Ground-state phase diagram of the hard-core lattice gas on the Cairo pentagonal lattice

The infinite Cairo pentagonal lattice has sites (0,0), (4,4) of type A and (1,−3), (−3,−1), (3,1), (−1,3) of type B, repeated with periods (8,0) and (0,8), with metric R² = x² + y². Each site has an occupation n = 0 or 1, and H = Σ V nᵢnⱼ − Σ μ nᵢ, counting each pair once, with couplings labelled by symmetry class. No two particles may form a pair of class 1.

class | R² | example | pairs per site
1 | 8 | (5,−1) to (3,1), B–B | 1/3
2 | 10 | (0,0) to (3,1), A–B | 4/3
5 | 32 | (0,0) to (4,4), A–A | 2/3

Bound the ground-state energy per site, E₀, for all real V₂, V₅, μ_A and μ_B.

With spatial averages θ = ⟨n⟩ and P = ⟨nᵢnⱼ⟩, the energy per site is E = −(1/3)μ_A θ_A − (2/3)μ_B θ_B + (4/3)V₂P₂ + (2/3)V₅P₅. An inequality that holds in every state of a small cluster can be averaged over all the cluster's symmetry images. That makes it a linear constraint on these moments in any configuration, periodic or not. Below, a, b, c, … are the values on a cluster's sites, in order, and brackets give the classes of their pairs.

On the pair a (0,0), b (3,1) [types AB; in class 2], L₁ = ⟨b(1−a)⟩ = θ_B − P₂ ≥ 0.
On (0,0), (4,4) [types AA; in class 5], L₂ = ⟨b(1−a)⟩ = θ_A − P₅ ≥ 0.
On (5,−1), (3,1) [types BB; excluded], L₃ = ⟨(1−a)(1−b)⟩ = 1 − 2θ_B ≥ 0.
On the sites of L₂, L₄ = ⟨(1−a)(1−b)⟩ = 1 − 2θ_A + P₅ ≥ 0.
On the triangle a (0,0), b (3,1), c (4,4) [types ABA; ab, bc in class 2; ac in 5], the integer N = a−b+c has ⟨N⟩ = 2θ_A − θ_B and ⟨N²⟩ = 2θ_A + θ_B − 4P₂ + 2P₅, so N(N−1) ≥ 0 gives L₅ = θ_B − 2P₂ + P₅ ≥ 0.
On the sites of L₅, (a+b+c−1)(a+b+c−2) ≥ 0 gives L₆ = 1 − 2θ_A − θ_B + 2P₂ + P₅ ≥ 0.
On a (0,0), b (−1,3), c (1,5), d (4,4) [types ABBA; bc excluded; ab, cd in 2; da in 5], one of a = b, b ≠ c, c = d, d = a must fail. Their failure rates obey 2(θ_A + θ_B − 2P₂) + (1 − 2θ_B) + (2θ_A − 2P₅) ≥ 1, or L₇ = 2θ_A − 2P₂ − P₅ ≥ 0.
On a (4,4), b (0,0), c (−1,3), d (1,5) [types AABB; cd excluded; bc, da in 2; ab in 5], one of a = b, b ≠ c, c ≠ d, d ≠ a must fail. Their failure rates obey (2θ_A − 2P₅) + 2(1 − θ_A − θ_B + 2P₂) + (1 − 2θ_B) ≥ 1, or L₈ = 1 − 2θ_B + 2P₂ − P₅ ≥ 0.

These, with the obvious P₂ ≥ 0 and P₅ ≥ 0, enclose a polytope with 10 vertices. As E is linear, its least value at a vertex bounds E₀ from below.

vertex | k with Lₖ = 0 | θ_A | θ_B | P₂ | P₅ | E
I | 1, 2, 3, 4, 7, 8 | 1 | 1/2 | 1/2 | 1 | (2V₂ + 2V₅ − μ_A − μ_B)/3
II | 1, 2, 4, 6, 8 | 1 | 0 | 0 | 1 | (2V₅ − μ_A)/3
III | 3, 4, 5, 6 | 1/2 | 1/2 | 1/4 | 0 | (2V₂ − μ_A − 2μ_B)/6
IV | 1, 4, 5, 6 | 1/2 | 0 | 0 | 0 | −μ_A/6
V | 2, 3, 7, 8 | 0 | 1/2 | 0 | 0 | −μ_B/3
VI | 1, 2, 5, 7 | 0 | 0 | 0 | 0 | 0
VII | 1, 3, 4, 5, 7 | 3/4 | 1/2 | 1/2 | 1/2 | (8V₂ + 4V₅ − 3μ_A − 4μ_B)/12
VIII | 3, 4, 6, 8 | 3/4 | 1/2 | 1/4 | 1/2 | (4V₂ + 4V₅ − 3μ_A − 4μ_B)/12
IX | 3, 5, 7 | 1/4 | 1/2 | 1/4 | 0 | (4V₂ − μ_A − 4μ_B)/12
X | 3, 6, 8 | 1/4 | 1/2 | 0 | 0 | (−μ_A − 4μ_B)/12

Periodic structures realize these:
I: vacancies only where y ≡ 3 mod 4 (6-site cell).
II: particles on type A and vacancies on type B.
III: particles only where x ≡ 1, 3, 4 mod 8 (6-site cell).
IV: particles only where x ≡ 0 mod 8 (6-site cell).
V: particles only where y ≡ 1 mod 4 (6-site cell).
VI: the empty lattice.
VII: vacancies only at (−3,−1), (3,1), (7,3), (4,4), (1,5), with periods (8,8), (8,−8) (12-site cell).
VIII: vacancies only at (5,−1), (0,0), (−5,1), (7,3), (1,5), with periods (8,8), (8,−8) (12-site cell).
IX: particles only at (−3,−1), (3,1), (7,3), (4,4), (1,5), with periods (8,8), (8,−8) (12-site cell).
X: particles only at (5,−1), (0,0), (−5,1), (7,3), (1,5), with periods (8,8), (8,−8) (12-site cell).

As all 10 are realized, the bound is always exact. A realized vertex is a ground state wherever no adjacent vertex (in brackets) is lower, for example:
VIII: 4V₂ + 4V₅ ≥ μ_A (I), 4V₅ + 4μ_B ≥ 4V₂ + μ_A (II), μ_A ≥ 4V₅ (III), μ_A ≥ 2V₂ + 2V₅ (X).
IX: μ_A ≤ 0 (III), μ_A ≥ 4V₂ (V), μ_A + 4μ_B ≥ 4V₂ (VI), 2V₂ + 2V₅ ≥ μ_A (VII).
X: 8V₅ + 4μ_B ≥ 3μ_A (II), 4V₂ ≥ μ_A (III), 4μ_B ≥ μ_A (IV), μ_A ≥ 0 (V), 2V₂ + 2V₅ ≥ μ_A (VIII).

The last table starts from the box in which each moment has its own range, and admits the Lₖ by cluster size. It counts the region's vertices and those that a structure realizes. The searches whose results were kept took under 0.01 s, with candidate clusters and inequalities already listed.

inequalities | vertices | realized | relative volume
none | 16 | 2 | 59.1
up to 2 sites | 9 | 5 | 1.85
up to 3 sites | 12 | 8 | 1.31
up to 4 sites | 10 | 10 | 1.00